Delsarte–Yudin bounds for 8 particles on a circle with the soft-core repulsion 1/(1 + (r/0.6)³)

N = 8 classical particles lie on the unit circle in ℝ², and r is the chord between two. The energy E sums 1/(1 + (r/0.6)³) over all 28 pairs, and E₀ is its minimum. Particles may coincide.

Bounds, including those on the energy's second difference in N, are rounded outwards (lower ones down, upper ones up). Gaps and the slack on the trial come from the printed bounds.

Write 1/(1 + (r/0.6)³) as f(t), with t = x·y = 1 − r²/2. For a pair at the angle θ put P_k(t) = cos kθ. By the addition theorem, each structure factor S_k = 1 + (1/4) Σ_pairs P_k(t) is a sum of squares. For h = Σ c_k P_k,
E = 32 c₀ − 4 h(1) + Σ_pairs (f − h) + 4 Σ_(k≥1) c_k S_k,
so E₀ ≥ 32 c₀ − 4 h(1) if h ≤ f and c₁, c₂, … ≥ 0. Numerically f = 0.242 + 0.358 P₁ + 0.223 P₂ + 0.123 P₃ + 0.0589 P₄ + 0.0223 P₅ + 0.00381 P₆ − 0.00404 P₇ − 0.00628 P₈ − 0.00595 P₉ + … The negative P₇ term rules out h = f.

Linear programs find h, and interval arithmetic proves h ≤ f. The dual optimum (uncertified) gives a particle w partners at each contact point t, and its first negative S_k shows the least degree worth trying next.
degree | t (w) with w ≥ 0.01 | f(t) | lower bound | next S_k ≤ −0.002 (k ≤ 30) | seconds
1 | −0.143 (7) | 0.059 | 1.64 | S₂ = −5.7 | 0.05
2 | −1 (2.5), 0.333 (4.5) | 0.026, 0.123 | 2.47 | S₃ = −5.3 | 0.05
3 | −0.74 (3.7), 0.54 (3.3) | 0.032, 0.197 | 3.051 | S₄ = −4.8 | 0.05
4 | −1 (1.5), −0.39 (2.9), 0.64 (2.6) | 0.026, 0.045, 0.261 | 3.366 | S₅ = −4.0 | 0.03
5 | −0.886 (2.5), −0.137 (2.4), 0.689 (2.2) | 0.029, 0.059, 0.306 | 3.5006 | S₆ = −2.7 | 0.04
7 | −1 (1), −0.707 (2), 0 (2), 0.707 (2) | 0.026, 0.033, 0.071, 0.325 | 3.5386689 | – | 0.06

The best of 300 descents has, numerically, the same distances around every particle. Its pairs lie at t = −1 (×4), −0.707 (×8), 0 (×8), 0.707 (×8), where f = 0.02629, 0.03311, 0.07095, 0.3251 (at the unrounded t). Its S_k start 0, 0, 0, 0, 0, 0, 0, 8.0, 0. Its verified energy gives 3.5386689 ≤ E₀ ≤ 3.5386690. Random positions average 6.784, so the correlation energy (the amount that the upper bound saves) is 3.245. Relative to the correlation energy, the gap is 59% at degree 1, 33% at 2, 15% at 3, 5.3% at 4, 1.2% at 5 and under 0.0001% at 7.

A short certificate is exactly
h = 0.23091 + 0.3374 P₁ + 0.2073 P₂ + 0.1116 P₃ + 0.0518 P₄ + 0.0193 P₅ + 0.0045 P₆,
with h ≤ f proved on 22 subintervals. It has h(1) = 0.96281 against f(1) = 1, so E₀ ≥ 3.537880. Its slack on the trial is 0.000789. From unrounded values, the S_k supply under 0.1% of that. The table shares out the rest, assigning the trial's pairs to the nearest local minimum of f − h.
t | P₁, P₂, P₃, P₄, P₅, P₆ | f | h | pairs | share of slack
−1 | −1, 1, −1, 1, −1, 1 | 0.02629 | 0.02621 | 4 | 40.6%
−0.719 | −0.719, 0.034, 0.67, −0.998, 0.764, −0.102 | 0.03277 | 0.03276 | 8 | 13.0%
0.004 | 0.004, −1, −0.012, 1, 0.02, −1 | 0.07135 | 0.07131 | 8 | 39.9%
0.707 | 0.707, −0.0003, −0.707, −1, −0.707, 0.001 | 0.32501 | 0.32501 | 8 | 6.5%
1 | 1, 1, 1, 1, 1, 1 | 1.00000 | 0.96281 | 0 | 0%

The same h gives E₀ ≥ 0.115455N² − 0.481405N for every N.
N | lower | upper
6 | 1.267 | 1.385
7 | 2.2874 | 2.3116
8 | 3.537880 | 3.5386690
9 | 5.0192 | 5.0636
10 | 6.731 | 6.873
With the best bounds for 8, this puts E₀(9) − 2E₀(8) + E₀(7) between 0.229 and 0.298.